The order of the low levels of BeHeH⁵⁺ (isosceles triangle with apex angle 90°, R = 2 bohr)

Two electrons move in the continuum around fixed nuclei: Be and He are each a distance R from H, at an angle of 90°, where R = 2. In atomic units Ĥ = h₁ + h₂ + 1/r₁₂, with h = −∇²/2 − 4/r_Be − 1/r_H − 2/r_He. Energies omit the nuclear repulsion, 2/2 + 4/2 + 8/2.8284 ≈ 5.828. The point group is Cs, with Be at (1.03, 0, 0), H at (−0.63, −1.11, 0) and He at (−1.74, 0.55, 0). Levels are numbered 1¹A′, 2¹A′, … in each sector. How much of their order can be proved?

Bounds are rounded outwards (lower ones down, upper ones up). Gaps come from the printed numbers.

The states of h below −1.39 are counted by the eigenvalues above 1 of its Birman–Schwinger kernel. Expanding that in 1950 Sturmians, with a bound on the rest, shows that eigenvalue number 22 is at most 0.978, so there are only 21: 15×a′ + 6×a″. Gaussian orbitals |i⟩ approximate those, and 6×a′ + a″ more allow for correlation. Bounds on their residuals prove h ≥ Σ eᵢ|i⟩⟨i| − 1.39(1 − P), where P projects on all 28. These are the main ones used below, with their radius about the centre of charge, their mean inverse distance from each kind of centre (which shows where they sit) and their e:

orbital | √⟨r²⟩ | ⟨1/r_Be⟩ | ⟨1/r_H⟩ | ⟨1/r_He⟩ | e
1a′ | 1.11 | 4.01 | 0.50 | 0.35 | −9.233
2a′ | 1.69 | 0.49 | 0.67 | 1.57 | −4.079
3a′ | 1.51 | 0.78 | 0.86 | 0.94 | −3.566
4a′ | 1.53 | 0.98 | 0.51 | 0.46 | −3.204
1a″ | 1.6 | 1.00 | 0.50 | 0.37 | −3.175
5a′ | 2.1 | 1.05 | 0.38 | 0.29 | −2.941

Without repulsion a configuration has its bare energy, the sum of its e. A state with an electron outside P is only known to lie above −9.233 − 1.39 = −10.623, a ceiling on every bound from these orbitals. Bazley's projection restores part of the repulsion: by Cauchy–Schwarz, 1/r₁₂ is at least the operator that is (Q r₁₂ Q)⁻¹ on a set Q of configurations and 0 elsewhere, so that replacement lowers every level. Here Q holds all 784 products, and the true Ĥ in the same space gives upper bounds (13 s). Each gap is relative to the level's distance below the one-electron ion at −9.209.

level | leading configuration (uncertified) | its bare energy | lower | upper | gap
1¹A′ | (1a′)² 98% | −9.233 − 9.233 = −18.466 | −16.340 | −16.059 | 4.1%
1³A′ | 1a′ 2a′ 96% | −9.233 − 4.079 = −13.312 | −12.890 | −12.843 | 1.3%
2¹A′ | 1a′ 2a′ 94% | −9.233 − 4.079 = −13.312 | −12.886 | −12.837 | 1.4%
2³A′ | 1a′ 3a′ 92% | −9.233 − 3.566 = −12.799 | −12.153 | −12.110 | 1.5%
3¹A′ | 1a′ 3a′ 87% | −9.233 − 3.566 = −12.799 | −12.107 | −12.048 | 2.1%
3³A′ | 1a′ 4a′ 89% | −9.233 − 3.204 = −12.437 | −11.651 | −11.604 | 2.0%
1³A″ | 1a′ 1a″ 91% | −9.233 − 3.175 = −12.408 | −11.605 | −11.554 | 2.2%
4¹A′ | 1a′ 4a′ 85% | −9.233 − 3.204 = −12.437 | −11.599 | −11.530 | 3.0%
1¹A″ | 1a′ 1a″ 85% | −9.233 − 3.175 = −12.408 | −11.560 | −11.491 | 3.0%
4³A′ | 1a′ 5a′ 88% | −9.233 − 2.941 = −12.174 | −11.402 | −11.355 | 2.2%

The same calculation puts every other level at −11.326 or above, so exactly 5·1 + 5·3 = 20 states lie lower, counting each level's spin and spatial degeneracy. The proved order is 1¹A′ < {1³A′, 2¹A′} < 2³A′ < 3¹A′ < {3³A′, 1³A″, 4¹A′, 1¹A″} < 4³A′, with chains of overlapping enclosures in braces. Within braces, 3³A′ lies below 4¹A′ and 1¹A″.

Separate Temple–Lehmann bounds with correlated Gaussians narrow 1¹A′ to [−16.0758479, −16.0758277], 1³A′ to [−12.844748, −12.844495], 2¹A′ to [−12.83911, −12.83865], 3¹A′ to [−12.0562, −12.0544] and 1³A″ to [−11.56195, −11.56064]. That sharpens the order to 1¹A′ < 1³A′ < 2¹A′ < 2³A′ < 3¹A′ < 3³A′ < {4¹A′, 1³A″, 1¹A″} < 4³A′. Within braces, 1³A″ lies below 1¹A″.

Where one configuration makes up at least half of both a triplet and a singlet of the same symmetry, the best of these enclosures test Hund's rule. The means are those of the pure configuration in each spin:

configuration | levels | ⟨r₁₂⟩ | ⟨1/r₁₂⟩ | singlet − triplet | lower level
1a′ 2a′ | 1³A′, 2¹A′ | 2.46, 2.45 | 0.465, 0.488 | [0.005385, 0.006098] | triplet
1a′ 3a′ | 2³A′, 3¹A′ | 1.88, 1.85 | 0.683, 0.781 | [0.0538, 0.0986] | triplet
1a′ 4a′ | 3³A′, 4¹A′ | 1.40, 1.34 | 0.883, 1.02 | [0.005, 0.121] | triplet
1a′ 1a″ | 1³A″, 1¹A″ | 1.34, 1.27 | 0.905, 1.04 | [0.00064, 0.07095] | triplet